Lower bounds from smaller clusters, for charges (+2, −1, −1, +1, −1) of masses (1.5, 1.5, 1.5, 1, 1) in a plane

Five point charges move in a continuous plane, with H = Σ pᵢ²/2mᵢ + Σᵢ<ⱼ qᵢqⱼ/rᵢⱼ and ħ = 1. Particles 1 to 5 have charges +2, −1, −1, +1, −1 and masses 1.5, 1.5, 1.5, 1, 1. E is the bottom of the spectrum, at zero total momentum, with identical particles symmetric in space. Labels such as 12 name groups of particles. Bound E by splitting H.

Bounds are rounded outwards (lower ones down, upper ones up), with each ν in the sums over pairs rounded down. Gaps, and percentages of them, come from the printed numbers.

If H is split into pieces, E is at least the sum of their ground energies. An attraction −g/r with kinetic energy νk²/2, where the momentum k is conjugate to the separation, has the ground energy −2g²/ν. An isolated pair has ν = 1/mᵢ + 1/mⱼ:
attracting pairs | g | ν | energy alone
12, 13 | 2 | 4/3 | −6
15 | 2 | 5/3 | −4.8
24, 34 | 1 | 5/3 | −1.2
45 | 1 | 2 | −1

Drop the repulsions (14, 23, 25, 35) and divide each particle's kinetic energy equally among its attractions. Rounded down, the pairs get ν₁₂ = ν₁₃ = 5/9; ν₁₅ = 13/18; ν₂₄ = ν₃₄ = 2/3; ν₄₅ = 5/6, so E ≥ −2[2 × 4/(5/9) + 4/(13/18) + 2 × 1/(2/3) + 1/(5/6)] ≥ −48.277. Better, particle 1 gives 0.45 to 12, 0.46 to 13 and 0.09 to 15; 2 gives 0.88 to 12 and 0.12 to 24; 3 gives 0.88 to 13 and 0.12 to 34; 4 gives 0.36 to 24, 0.36 to 34 and 0.28 to 45; 5 gives 0.83 to 15 and 0.17 to 45. Then ν₁₂ = 0.8866; ν₁₃ = 0.8933; ν₁₅ = 0.89; ν₂₄ = ν₃₄ = 0.44; ν₄₅ = 0.45, and E ≥ −2[4/0.8866 + 4/0.8933 + 4/0.89 + 2 × 1/0.44 + 1/0.45] ≥ −40.503.

At zero total momentum p₁ can be eliminated, and any combination Σcₙpₙ with cⱼ − cᵢ = 1 (and c₁ = 0) is conjugate to the separation of i and j. A semidefinite program picks
k₁₂ = p₂ + 0.29p₃ + 0.45p₄ + 0.3p₅, ν₁₂ = 1.104
k₁₃ = 0.29p₂ + p₃ + 0.45p₄ + 0.3p₅, ν₁₃ = 1.104
k₁₅ = 0.21p₂ + 0.21p₃ + 0.35p₄ + p₅, ν₁₅ = 1.309
k₂₄ = −0.29p₂ + 0.09p₃ + 0.71p₄ + 0.1p₅, ν₂₄ = 0.759
k₃₄ = 0.09p₂ − 0.29p₃ + 0.71p₄ + 0.1p₅, ν₃₄ = 0.759
k₄₅ = −0.07p₂ − 0.07p₃ − 0.59p₄ + 0.41p₅, ν₄₅ = 0.823
To three decimals, Σνk² is 1.329p₂² + 1.329p₃² + 1.659p₄² + 1.661p₅² + 1.325p₂·p₃ + 1.327p₂·p₄ + 1.327p₂·p₅ + 1.327p₃·p₄ + 1.327p₃·p₅ + 1.33p₄·p₅, and twice the kinetic energy is 1.333p₂² + 1.333p₃² + 1.667p₄² + 1.667p₅² + 1.333p₂·p₃ + 1.333p₂·p₄ + 1.333p₂·p₅ + 1.333p₃·p₄ + 1.333p₃·p₅ + 1.333p₄·p₅. Unrounded, the latter minus the former is positive semidefinite. So E ≥ −2[2 × 4/1.104 + 4/1.309 + 2 × 1/0.759 + 1/0.823] ≥ −28.305.

A triple can also keep part of a repulsion. Each takes a positive part of the kinetic form, which fixes its three ν (rounded here, with their shares of the isolated values; the rest of each is spent in triples that lack that pair). Its energy is at least inf (hφ)/φ for its Hamiltonian h and any φ > 0 (Barta). Here log φ is a polynomial of 255 terms in compactified distances, and Bernstein expansions verify the infimum. With optimized shares:
123: potential −0.84/r₁₂ − 0.84/r₁₃ + 1/r₂₃, with ν₁₂ = 0.5179 (39%), ν₁₃ = 0.5179 (39%), ν₂₃ = 0.1939 (15%). Its pair 12 alone would have −2.725, and the triple is above −2.9074.
125 (and likewise 135): potential −0.66/r₁₂ − 0.82/r₁₅ + 0.92/r₂₅, with ν₁₂ = 0.4110 (31%), ν₁₅ = 0.6066 (36%), ν₂₅ = 0.2314 (14%). Its pair 15 alone would have −2.217, and the triple is above −2.2530.
124 (and likewise 134): potential −0.5/r₁₂ − 0.91/r₂₄ + 0.75/r₁₄, with ν₁₂ = 0.3587 (27%), ν₂₄ = 0.9158 (55%), ν₁₄ = 0.2325 (14%). Its pair 24 alone would have −1.808, and the triple is above −1.8507.
245 (and likewise 345): potential −0.09/r₂₄ − 0.11/r₄₅ + 0.08/r₂₅, with ν₂₄ = 0.1234 (7.4%), ν₄₅ = 0.1496 (7.5%), ν₂₅ = 0.0111 (0.67%). Its pair 45 alone would have −0.1618, and the triple is above −0.2272, by a smaller φ of 71 terms.
145: potential −0.36/r₁₅ − 0.78/r₄₅ + 0.5/r₁₄, with ν₁₅ = 0.3697 (22%), ν₄₅ = 0.9827 (49%), ν₁₄ = 0.1959 (12%). Its pair 45 alone would have −1.238, and the triple is above −1.2834.
No attraction goes to 234. So E ≥ −2.9074 − 2 × 2.2530 − 2 × 1.8507 − 2 × 0.2272 − 1.2834 ≥ −12.853.

From above, 300 correlated Gaussians give E ≤ −10.549, in ball arithmetic. Relative to that energy:
pieces | E ≥ | gap | seconds
pairs, equal shares | −48.277 | 358% | –
pairs, tuned shares | −40.503 | 284% | –
pairs, mixed momenta | −28.305 | 168% | 0.04
triples | −12.853 | 22% | 450
Thus −12.853 ≤ E ≤ −10.549, from the row for triples. Triples close 87% of the gap that pairs leave.

The rest is uncertified. The triples' own trial energies add up to −12.629, so up to about 9.7% of their gap comes from bounding them, and the rest from the splitting. With the repulsions dropped, the best triples would give about −27.3. In the Gaussian state the repulsion is 2.96 (14), 2.53 (23) and 3.74 (25, 35), or 52% of the pairs' gap of 17.756. Each triple's mean in that state exceeds its bound. The last column is the loss, relative to |E|, of the best splitting without that triple and its copies.
triple | mean | excess, over all copies | loss without it
123 | −2.4938 | 0.4136 | 19%
125 (×2) | −1.8827 | 0.7406 | 30%
124 (×2) | −1.5338 | 0.6338 | 23%
245 (×2) | −0.1103 | 0.2338 | under 0.5%
145 | −1.0025 | 0.2809 | 2.4%

The relaxations' optimal ⟨1/r⟩, beside the Gaussian state's:
pairs | coupling | pairs' optimum | triples' optimum | Gaussians
12, 13 | −2 | 7.25 | 4.4 | 4.73
14 | +2 | dropped | 1.4 | 1.48
15 | −2 | 6.11 | 3.4 | 2.94
23 | +1 | dropped | 1.7 | 2.53
24, 34 | −1 | 5.27 | 2.8 | 1.82
25, 35 | +1 | dropped | 1.4 | 1.87
45 | −1 | 4.86 | 2.6 | 1.90